Lattice gas on the star lattice, with V₁, V₂, V₄ and W

The infinite star lattice has sites (0,−5), (−5,0), (5,0), (3,1), (1,3), (0,5), repeated with periods (4,4) and (−4,8), with metric R² = x² + xy + y². Each site has an occupation n = 0 or 1, and H = Σ V nᵢnⱼ + Σ W nᵢnⱼnₖ, counting each pair once, with couplings labelled by symmetry class. W acts on every image of the equilateral triangle (4,−1), (5,0), (3,1) (1/3 per site).

class | R² | example | pairs per site
1 | 3 | (5,0) to (3,1) | 1
2 | 4 | (3,1) to (1,3) | 1/2
4 | 25 | (5,0) to (0,5) | 1

Bound the least energy per site E₀ at each density θ from 0 to 1, for (V₁, V₂, V₄, W) = (3, 1, 2, 1), (12, −2, 8, 5), (3, −3, 1, −1), (6, 3, −1, 1) and (6, 3, −4, 3).

With spatial averages θ = ⟨n⟩, P = ⟨nᵢnⱼ⟩ and T = ⟨nᵢnⱼnₖ⟩, the energy per site is E = V₁P₁ + (1/2)V₂P₂ + V₄P₄ + (1/3)WT. An inequality that holds in every state of a small cluster can be averaged over all the cluster's symmetry images. That makes it a linear constraint on these moments in any configuration, periodic or not. Below, a, b, c, … are the values on a cluster's sites, in order, and brackets give the classes of their pairs. Coexisting domains of two structures attain the chord between their points (θ, E). Kanamori's method proves a chord to be E₀ by writing E minus the chord as a sum of nonnegative terms.

For (3, 1, 2, 1), E = 3P₁ + (1/2)P₂ + 2P₄ + (1/3)T. A search of periodic cells suggests these structures, with moments (θ, P₁, P₂, P₄, T):
I: the empty lattice; (0, 0, 0, 0, 0); E = 0
II: particles only where 3x + y ≡ 1, 7 mod 8 (12-site cell); (1/3, 0, 0, 0, 0); E = 0
III: particles only at (3,−4), (−1,−3), (4,−1), (7,0), (−4,1), (1,3), (−3,4), (0,5), (5,7), with periods (12,0), (0,12) (18-site cell); (1/2, 1/6, 0, 0, 0); E = 1/2
IV: vacancies only where 3x + y ≡ 1, 7 mod 8 (12-site cell); (2/3, 1/3, 1/3, 1/3, 0); E = 11/6
V: the full lattice; (1, 1, 1, 1, 1); E = 35/6

Chord I–II is exact, as E = 3P₁ + (1/2)P₂ + 2P₄ + (1/3)T ≥ 0.
On the equilateral triangle a (4,−1), b (5,0), c (3,1) [all pairs in class 1], the integer N = a+b+c has ⟨N⟩ = 3θ and ⟨N²⟩ = 3θ + 6P₁, so (N−1)(N−2) ≥ 0 gives L₁ = 1 − 3θ + 3P₁ ≥ 0.
Chord II–III is exact, as E − (3θ − 1) = L₁ + (1/2)P₂ + 2P₄ + (1/3)T ≥ 0.
On (5,0), (0,5) [in class 4], L₂ = ⟨(1−a)(1−b)⟩ = 1 − 2θ + P₄ ≥ 0.
On (3,1), (1,3) [in class 2], L₃ = ⟨(1−a)(1−b)⟩ = 1 − 2θ + P₂ ≥ 0.
Chord III–IV is exact, as E − (8θ − 7/2) = L₁ + 2L₂ + (1/2)L₃ + (1/3)T ≥ 0.
On (5,0), (3,1) [in class 1], L₄ = ⟨(1−a)(1−b)⟩ = 1 − 2θ + P₁ ≥ 0.
On the equilateral triangle a (4,−1), b (5,0), c (3,1) [all pairs in class 1; abc in T], ⟨a(1−b)(1−c) + b(1−a)(1−c) + c(1−a)(1−b)⟩ = 3θ − 6P₁ + 3T, so L₅ = θ − 2P₁ + T ≥ 0.
Chord IV–V is exact, as E − (12θ − 37/6) = 2L₂ + (1/2)L₃ + (11/3)L₄ + (1/3)L₅ ≥ 0.

So at chemical potential μ the ground state has θ = 1/3 for 0 < μ < 3, θ = 1/2 for 3 < μ < 8 and θ = 2/3 for 8 < μ < 12. A linear program at fixed θ also bounds E₀, starting from the range that the one-site moment leaves each term alone (Fréchet's inequalities). The table gives its bound at the θ of II, III and IV as larger clusters are admitted, and the worst gap there, relative to the 11/12 by which III beats a random arrangement with the same θ, which has E = 17/12.

θ | 1/3 | 1/2 | 2/3 | gap
each term alone (Fréchet) | 0 | 0 | 11/6 | 55%
plus L on ≤ 3 sites | 0 | 1/2 | 11/6 | 0

For (12, −2, 8, 5), E = 12P₁ − P₂ + 8P₄ + (5/3)T. The candidates are:
I: θ = 0, E = 0
VI: particles only where x ≡ 0 mod 2 (6-site cell); (1/3, 0, 1/3, 0, 0); E = −1/3
VII: particles only where x − y ≡ 1, 2, 3 mod 8 (12-site cell); (1/2, 1/6, 1/3, 0, 0); E = 5/3
VIII: vacancies only where y ≡ 0 mod 2 (6-site cell); (2/3, 1/3, 2/3, 1/3, 0); E = 6
V: θ = 1, E = 62/3

On the sites of L₃, L₆ = ⟨b(1−a)⟩ = θ − P₂ ≥ 0.
Chord I–VI is exact, as E + θ = L₆ + 12P₁ + 8P₄ + (5/3)T ≥ 0.
On a (1,3), b (3,1), c (5,0), d (0,5) [bc, da in class 1; ab in 2; cd in 4], one of a = b, b ≠ c, c ≠ d, d ≠ a must fail. Their failure rates obey (2θ − 2P₂) + 2(1 − 2θ + 2P₁) + (1 − 2θ + 2P₄) ≥ 1, or L₇ = 1 − 2θ + 2P₁ − P₂ + P₄ ≥ 0.
Chord VI–VII is exact, as E − (12θ − 13/3) = (10/3)L₁ + L₇ + 7P₄ + (5/3)T ≥ 0.
Chord VII–VIII is exact, as E − (26θ − 34/3) = (10/3)L₁ + 7L₂ + L₇ + (5/3)T ≥ 0.
Chord VIII–V is exact, as E − (44θ − 70/3) = 8L₂ + (46/3)L₄ + (5/3)L₅ + L₆ ≥ 0.
So θ = 1/3 for −1 < μ < 12, θ = 1/2 for 12 < μ < 26 and θ = 2/3 for 26 < μ < 44. At θ = 1/2 the linear program's bound, with Fréchet's inequalities always kept, drops from 5/3 to 0 without L₁ and 3/2 without L₇. No other single L matters there.

For (3, −3, 1, −1), E = 3P₁ − (3/2)P₂ + P₄ − (1/3)T. The candidates are:
I: θ = 0, E = 0
VI: θ = 1/3, E = −1/2
VIII: θ = 2/3, E = 1/3
V: θ = 1, E = 13/6

On the sites of L₅, ⟨ab(1−c) + ac(1−b) + bc(1−a)⟩ = 3P₁ − 3T, so L₈ = P₁ − T ≥ 0.
Chord I–VI is exact, as E + (3/2)θ = (3/2)L₆ + (1/3)L₈ + (8/3)P₁ + P₄ ≥ 0.
On the sites of L₅, L₉ = ⟨(1−a)(1−b)(1−c)⟩ = 1 − 3θ + 3P₁ − T ≥ 0.
Chord VI–VIII is exact, as E − ((5/2)θ − 4/3) = (1/2)L₆ + L₇ + (1/3)L₉ ≥ 0.
Chord VIII–V is exact, as E − ((11/2)θ − 10/3) = L₂ + 2L₄ + (3/2)L₆ + (1/3)L₉ ≥ 0.
So θ = 1/3 for −3/2 < μ < 5/2 and θ = 2/3 for 5/2 < μ < 11/2.

For (6, 3, −1, 1), E = 6P₁ + (3/2)P₂ − P₄ + (1/3)T. The candidates are:
I: θ = 0, E = 0
IX: particles only at (−1,−3), (4,−3), (7,0), (−4,3), (1,3), (1,8), with periods (8,8), (−8,16) (24-site cell); (1/4, 0, 0, 1/4, 0); E = −1/4
X: particles only where x + y ≡ 1 mod 4 (6-site cell); (1/3, 0, 0, 1/6, 0); E = −1/6
XI: particles only where 8x + y ≡ 1, 4, 5, 17, 28, 31, 32, 35 mod 36 (18-site cell); (4/9, 1/9, 0, 1/3, 0); E = 1/3
XII: particles only where x − y ≡ 4, 5 mod 6 (6-site cell); (1/2, 1/6, 0, 1/3, 0); E = 2/3
XIII: vacancies only where 8x + y ≡ 1, 4, 5, 8, 19, 31, 32, 35 mod 36 (18-site cell); (5/9, 2/9, 1/9, 4/9, 0); E = 19/18
XIV: vacancies only where x ≡ 3 mod 4 (6-site cell); (2/3, 1/3, 1/3, 1/2, 0); E = 2
XV: vacancies only at (−1,−3), (4,−3), (7,0), (−4,3), (1,3), (1,8), with periods (8,8), (−8,16) (24-site cell); (3/4, 1/2, 1/2, 3/4, 1/4); E = 37/12
V: θ = 1, E = 41/6

On the sites of L₂, L₁₀ = ⟨b(1−a)⟩ = θ − P₄ ≥ 0.
Chord I–IX is exact, as E + θ = L₁₀ + 6P₁ + (3/2)P₂ + (1/3)T ≥ 0.
On a (4,−1), b (5,0), c (3,1), d (1,3), e (0,5), add these lines, whose means follow the arrows:
  e − (a + c + d) → −2θ
  2bc + ab + ac + de → 5P₁
  cd → P₂
  −2be → −2P₄
  ad − ce → 0, in a further class 3, with R² = 13
  −abc → −T
Over 2⁵ states the least sum is −1, so L₁₁ = 1 − 2θ + 5P₁ + P₂ − 2P₄ − T ≥ 0.
Chord IX–X is exact, as E − (θ − 1/2) = (1/2)L₁₁ + (7/2)P₁ + P₂ + (5/6)T ≥ 0.
Chord X–XI is exact, as E − ((9/2)θ − 5/3) = (7/6)L₁ + (1/2)L₁₁ + P₂ + (5/6)T ≥ 0.
On a (5,0), b (0,5), c (1,3), d (3,1) [bc, da in 1; cd in 2; ab in 4], one of a = b, b ≠ c, c ≠ d, d ≠ a must fail. Their failure rates obey (2θ − 2P₄) + 2(1 − 2θ + 2P₁) + (1 − 2θ + 2P₂) ≥ 1, or L₁₂ = 1 − 2θ + 2P₁ + P₂ − P₄ ≥ 0.
Chord XI–XII is exact, as E − (6θ − 7/3) = (4/3)L₁ + L₁₂ + (1/2)P₂ + (1/3)T ≥ 0.
Chord XII–XIII is exact, as E − (7θ − 17/6) = (4/3)L₁ + (1/2)L₃ + L₁₂ + (1/3)T ≥ 0.
On the sites of L₁₁, add:
  e − (a + c) − 2d → −3θ
  bc + de → 2P₁
  cd → P₂
  −2be → −2P₄
  ad − ce → 0, in class 3
  abc → T
Over 2⁵ states the least sum is −2, so L₁₃ = 2 − 3θ + 2P₁ + P₂ − 2P₄ + T ≥ 0.
Chord XIII–XIV is exact, as E − ((17/2)θ − 11/3) = (3/2)L₁ + L₃ + (1/6)L₉ + (1/2)L₁₃ ≥ 0.
Chord XIV–XV is exact, as E − (13θ − 20/3) = L₃ + (9/2)L₄ + (1/6)L₉ + (1/2)L₁₃ ≥ 0.
Chord XV–V is exact, as E − (15θ − 49/6) = (3/2)L₃ + (20/3)L₄ + (1/3)L₅ + L₁₀ ≥ 0.
So θ = 1/4 for −1 < μ < 1, θ = 1/3 for 1 < μ < 9/2, θ = 4/9 for 9/2 < μ < 6, θ = 1/2 for 6 < μ < 7, θ = 5/9 for 7 < μ < 17/2, θ = 2/3 for 17/2 < μ < 13 and θ = 3/4 for 13 < μ < 15.

For (6, 3, −4, 3), E = 6P₁ + (3/2)P₂ − 4P₄ + T. The candidates are:
I: θ = 0, E = 0
IX: θ = 1/4, E = −1
XVI: particles only where x + y ≡ 0, 3, 5 mod 8 (12-site cell); (1/2, 1/6, 1/6, 1/2, 0); E = −3/4
XVII: vacancies only where x ≡ 0, 5, 7 mod 12 (18-site cell); (2/3, 1/3, 2/3, 2/3, 0); E = 1/3
XV: θ = 3/4, E = 1
V: θ = 1, E = 9/2

Chord I–IX is exact, as E + 4θ = 4L₁₀ + 6P₁ + (3/2)P₂ + T ≥ 0.
On a (1,−4), b (−1,−3), c (−3,−1), d (4,−1), e (−5,0), f (−4,1), g (3,1), k (−4,3), l (1,3), m (−3,4), o (−1,4), p (−5,5), r (0,5), add:
  2(k + m + p) − (b + g) → 4θ
  cf + ef + kp + lo + mp + or → 6P₁
  2(bc + gl) + fk + mo → 6P₂
  −(af + do) − 2(ep + pr) − 3(cm + kl) → −12P₄
  be + gr − (fm + ko) → 0, in class 3
  ag + bd − (bm + gk) → 0, in a further class 7, with R² = 39
Over 2¹³ states the least sum is −2, so L₁₄ = 1 + 2θ + 3P₁ + 3P₂ − 6P₄ ≥ 0.
Chord IX–XVI is exact, as E − (θ − 5/4) = L₁₀ + (9/8)L₁₁ + (1/8)L₁₄ + (17/8)T ≥ 0.
Chord XVI–XVII is exact, as E − ((13/2)θ − 4) = (1/2)L₁ + (1/2)L₉ + L₁₀ + (3/2)L₁₃ ≥ 0.
Chord XVII–XV is exact, as E − (8θ − 5) = (3/2)L₄ + (1/2)L₉ + L₁₀ + (3/2)L₁₃ ≥ 0.
Chord XV–V is exact, as E − (14θ − 19/2) = (3/2)L₃ + 8L₄ + L₅ + 4L₁₀ ≥ 0.
So θ = 1/4 for −4 < μ < 1, θ = 1/2 for 1 < μ < 13/2, θ = 2/3 for 13/2 < μ < 8 and θ = 3/4 for 8 < μ < 14.

The searches whose results were kept took 0.7 s.